Certifying the spin gap of a 12-site piece of the square lattice in the Hubbard model

The sites, with one orbital each, lie on a square grid:

 1   2   3   4
 5   6   7   8
 9  10  11  12

The 17 nearest-neighbour bonds are 1–2–3–4, 5–6–7–8, 9–10–11–12, 1–5, 2–6, 3–7, 4–8, 5–9, 6–10, 7–11 and 8–12. The Hamiltonian is H = −Σ tᵢⱼhᵢⱼ + U Σ nᵢ↑nᵢ↓, where hᵢⱼ = Σσ (c†ᵢσ cⱼσ + h.c.) hops along a bond. The hopping tᵢⱼ is 0.3 on the diagonals 1–6, 2–5, 2–7, 3–6, 3–8, 4–7, 5–10, 6–9, 6–11, 7–10, 7–12 and 8–11, and 1 on the other bonds, with U = 2.

For 12 electrons in this finite lattice model, E(S) is the lowest energy with total spin S. Which spin lies lowest, and by how much?

Bounds are rounded outwards (lower ones down, upper ones up). Gaps and ratios come from the rounded numbers.

The one-electron levels are −3.719, −2.294, −1.618, −0.618, −0.534, 0.483, 0.618, 0.890, 1.058, 1.618, 1.770 and 2.346, so 12 free electrons close a shell below a gap of 0.135. Site by site, the frontier orbitals are (0.19, 0.30, 0.30, 0.19, −0.26, −0.43, −0.43, −0.26, 0.19, 0.30, 0.30, 0.19) at 0.483 and (0.43, −0.26, −0.26, 0.43, 0, 0, 0, 0, −0.43, 0.26, 0.26, −0.43) at 0.618. The odd ring on sites 6, 7 and 10 puts the graph outside Lieb's theorem. The table has the first four of the seven possible spins.

S | multiplets | free electrons | E(S) ≤ (Lanczos vector)
0 | 226,512 | −16.60 | −11.493
1 | 382,239 | −16.47 | −11.255
2 | 196,625 | −15.04 | −10.437
3 | 44,044 | −13.37 | −9.369

The trial states suggest Δ = E(1) − E(0) ≈ 0.238, but a positive lower bound on Δ needs a lower bound on E(1) above −11.493. We minimize ⟨H⟩ over moments for which ⟨A†B⟩ is a positive semidefinite matrix, and verify the dual solution in interval arithmetic. The sector enters as ⟨A†Z⟩ = 0 for Z = Σnᵢ − 12 and the total Sᶻ − S and S⁺, which annihilate a multiplet's top state. Moments are averaged over the four permutations of the sites that preserve H. Rung 0 draws A and B from 1, cᵢσ, nᵢ, nᵢ↑nᵢ↓, cᵢ↑cᵢ↓ and the spins Sᵢ, and each later rung adds a family, all together with adjoints, spin-rotated images and i ↔ j.

rung | added | moments | seconds | E(0) ≥ | E(1) ≥ | Δ ≥ | Δ ≤
0 | – | 154 and 274 | 0.2 | −16.602 | −16.278 | −4.785 | 5.347
1 | nᵢ↓cᵢ↑ on the 12 sites | 212 and 390 | 0.2 | −12.484 | −12.144 | −0.651 | 1.229
2 | Sᶻᵢcⱼ↑ + S⁻ᵢcⱼ↓ on the 17 nearest-neighbour bonds | 530 and 1052 | 1.3 | −11.980 | −11.782 | −0.289 | 0.725
3 | Sᶻᵢcₖ↑ + S⁻ᵢcₖ↓ on the 22 pairs i, k two bonds apart | 1258 and 2655 | 13 | −11.804 | −11.612 | −0.119 | 0.549
4 | c†ᵢσ cⱼσ′ and cᵢσ cⱼσ′ on the 17 nearest-neighbour bonds | 1576 and 3489 | 24 | −11.802 | −11.609 | −0.116 | 0.547

No rung proves Δ > 0: the last leaves 0.354 between the bounds on E(1), which is 1.5 times the expected gap. The differences of each rung's two lower bounds, 0.340, 0.198, 0.192 and 0.193 from rung 1 on, are only estimates. At rung 2, a rotation-invariant mixture with only ⟨S²⟩ ≥ 2 has 530 moments and gives E(1) ≥ −11.982, a loss of 0.200. Keeping Sᶻ = 1 but dropping the condition on S⁺ gives −11.783, a loss of 0.001.

Some uncertified moments at rung 4, beside the symmetry-averaged trial states', are:

moment | S = 0, optimum | S = 0, trial | S = 1, optimum | S = 1, trial
⟨Sᶻ₁⟩ | 0.000 | 0.000 | 0.093 | 0.123
⟨Sᶻ₂⟩ | 0.000 | 0.000 | 0.080 | 0.079
⟨Sᶻ₅⟩ | 0.000 | 0.000 | 0.039 | 0.0001
⟨Sᶻ₆⟩ | 0.000 | 0.000 | 0.115 | 0.095
⟨h₁₂⟩ | 1.127 | 1.215 | 0.997 | 0.950
⟨h₁₅⟩ | 1.016 | 1.004 | 1.052 | 1.063
⟨h₂₃⟩ | 1.039 | 1.062 | 0.987 | 1.070
⟨h₂₆⟩ | 0.555 | 0.472 | 0.681 | 0.630
⟨h₅₆⟩ | 0.749 | 0.779 | 0.646 | 0.668
⟨h₆₇⟩ | 1.139 | 1.229 | 0.955 | 1.054
electrons per orbital at 0.483 | 1.475 | 1.732 | 1.096 | 0.994
electrons per orbital at 0.618 | 0.362 | 0.130 | 0.670 | 0.987
electrons per orbital at 0.890 | 0.254 | 0.241 | 0.382 | 0.078
electrons per orbital at 1.058 | 0.104 | 0.096 | 0.121 | 0.073

For other values of U the first rungs give these lower bounds on Δ.

U | E(0) ≤ | E(1) ≤ | difference | rung 1 | rung 2
−8 | −53.072 | −48.367 | 4.705 | 2.112 | 2.355
−2 | −23.619 | −23.015 | 0.604 | −0.126 | −0.045
1 | −13.824 | −13.685 | 0.139 | −0.146 | −0.036
4 | −8.169 | −7.917 | 0.252 | −1.374 | −0.607
8 | −4.925 | −4.736 | 0.189 | −1.559 | −0.638
16 | −2.658 | −2.540 | 0.118 | −1.102 | −0.446